The lowest band of a two-dimensional electron in a reversing magnetic field

H = −∂²/∂x² + (−i∂/∂y − A(x))² + V(x) acts in the continuum plane. The field B = A′ is −2 for x < 0, 0.5 for 0 < x < 2 and 1 for x > 2, and A(0) = 0. V is −0.5 for 0 < x < 2, and otherwise 0. Enclose E, the bottom of the spectrum.

Bounds are rounded outwards (lower ones down, upper ones up), and the least values of G and the parabolas' minima are rounded down. Gaps come from the printed numbers.

Here A = −2x, ½x and x − 1 in turn. For ψ = e^(iky)f(x), the potential for f is (A − k)² + V, with lowest level E(k). The commutator of the two velocities gives H ≥ −B + V ≥ −1. Dropping the field altogether gives −0.154.

From above, take f = 21 + 8x − 4x² on −1.5 < x < 3.5, and 0 elsewhere.
x | ∫f² | ∫f′² | ∫Af² | ∫A²f²
−1.5 to 0 | 1359/5 | 312 | 4563/20 | 10287/35
0 to 2 | 16846/15 | 128/3 | 8423/15 | 38438/105
2 to 3.5 | 1359/5 | 312 | 3087/8 | 4014/7
The best k is ⟨A⟩ ≈ 0.70534, with energy 0.4000 + 0.7401 − 0.4975 − 0.3369 (the last from V), so E ≤ 0.306.

At k = 0.6, for any continuous F, expanding ∫(f′ + Ff)² ≥ 0 bounds E(k) by the least of G = F′ − F² + (A − 0.6)² + V.
x | F | G | least
below −0.5 | −0.38 + 1.4x | 1.6156 + 3.464x + 2.04x² | 0.145
−0.5 to −0.25 | −0.52 + 1.12x | 1.2096 + 3.5648x + 2.7456x² | 0.113
−0.25 to 0 | −0.62 + 0.72x | 0.6956 + 3.2928x + 3.4816x² | 0.090
0 to 0.25 | −0.62 + 0.64x | 0.1156 + 0.1936x − 0.1596x² | 0.115
0.25 to 0.5 | −0.61 + 0.6x | 0.0879 + 0.132x − 0.11x² | 0.114
0.5 to 0.75 | −0.61 + 0.6x | 0.0879 + 0.132x − 0.11x² | 0.125
0.75 to 1 | −0.61 + 0.6x | 0.0879 + 0.132x − 0.11x² | 0.109
1 to 1.25 | −0.65 + 0.64x | 0.0775 + 0.232x − 0.1596x² | 0.118
1.25 to 1.5 | −0.7 + 0.68x | 0.05 + 0.352x − 0.2124x² | 0.100
1.5 to 1.75 | −0.88 + 0.8x | −0.1144 + 0.808x − 0.39x² | 0.105
1.75 to 2 | −1.3 + 1.04x | −0.79 + 2.104x − 0.8316x² | 0.091
2 to 2.25 | −0.34 + 0.56x | 3.0044 − 2.8192x + 0.6864x² | 0.109
2.25 to 2.5 | −0.25 + 0.52x | 3.0175 − 2.94x + 0.7296x² | 0.096
above 2.5 | −1.2 + 0.9x | 2.02 − 1.04x + 0.19x² | 0.596
So E(0.6) ≥ 0.090, against an uncertified estimate of 0.178.

Outside −4 ≤ k ≤ 5, |A − k| ≥ 4 for 0 ≤ x ≤ 2. Any zero of A − k then has 2.5 magnetic lengths of uniform field on each side. Cut out with Neumann ends, that oscillator starts above 0.98|B|, and the potential is higher everywhere else, so E(k) ≥ 0.98. In between, E(k) − k² is a minimum of functions linear in k, so it's concave and lies above its chords. Fine step potentials bound E(k) at each node:
k | E(k) ≥ | parabola below E back to the last node (rounded) | its minimum
−4 | 19.425 | – | –
0 | 0.483 | k² − 0.7355k + 0.4830 | 0.483 at 0
0.6 | 0.177 | k² − 1.1100k + 0.4830 | 0.174 at 0.56
0.7 | 0.181 | k² − 1.2600k + 0.5730 | 0.176 at 0.63
1 | 0.271 | k² − 1.4000k + 0.6710 | 0.181 at 0.7
2 | 0.878 | k² − 2.3930k + 1.6640 | 0.232 at 1.20
3.5 | 0.999 | k² − 5.4193k + 7.7167 | 0.374 at 2.71
5 | 0.999 | k² − 8.5000k + 18.4990 | 0.436 at 4.25
The weakest stretch, 0 to 0.6, gives E ≥ 0.174.

Finite elements at k = 0.625 give E ≤ 0.177574. Adding nodes where the bound is weakest, with each E(k) bounded to five places:
nodes | weakest k | lower | gap/max abs(B) | seconds
2 | 1.52 | −12 | 6.1 | 0.9
4 | 0.55 | −1.3 | 0.74 | 2
7 | 0.68 | 0.1711 | 0.0032 | 2
10 | 0.62 | 0.177491 | 4.2e-5 | 3
With 10 nodes, the parabolas stay above the unrounded upper bound outside [0.6, 0.7], so any minimizing k lies there.

At k = 0.625, ⟨x⟩ ≈ 0.99, ⟨(A − k)²⟩ ≈ 0.184 and E″ ≈ 1.5, and the regions hold 0.11763, 0.77555 and 0.10682 of the state (uncertified). The band dips at least 0.822 below the bulk Landau level 1.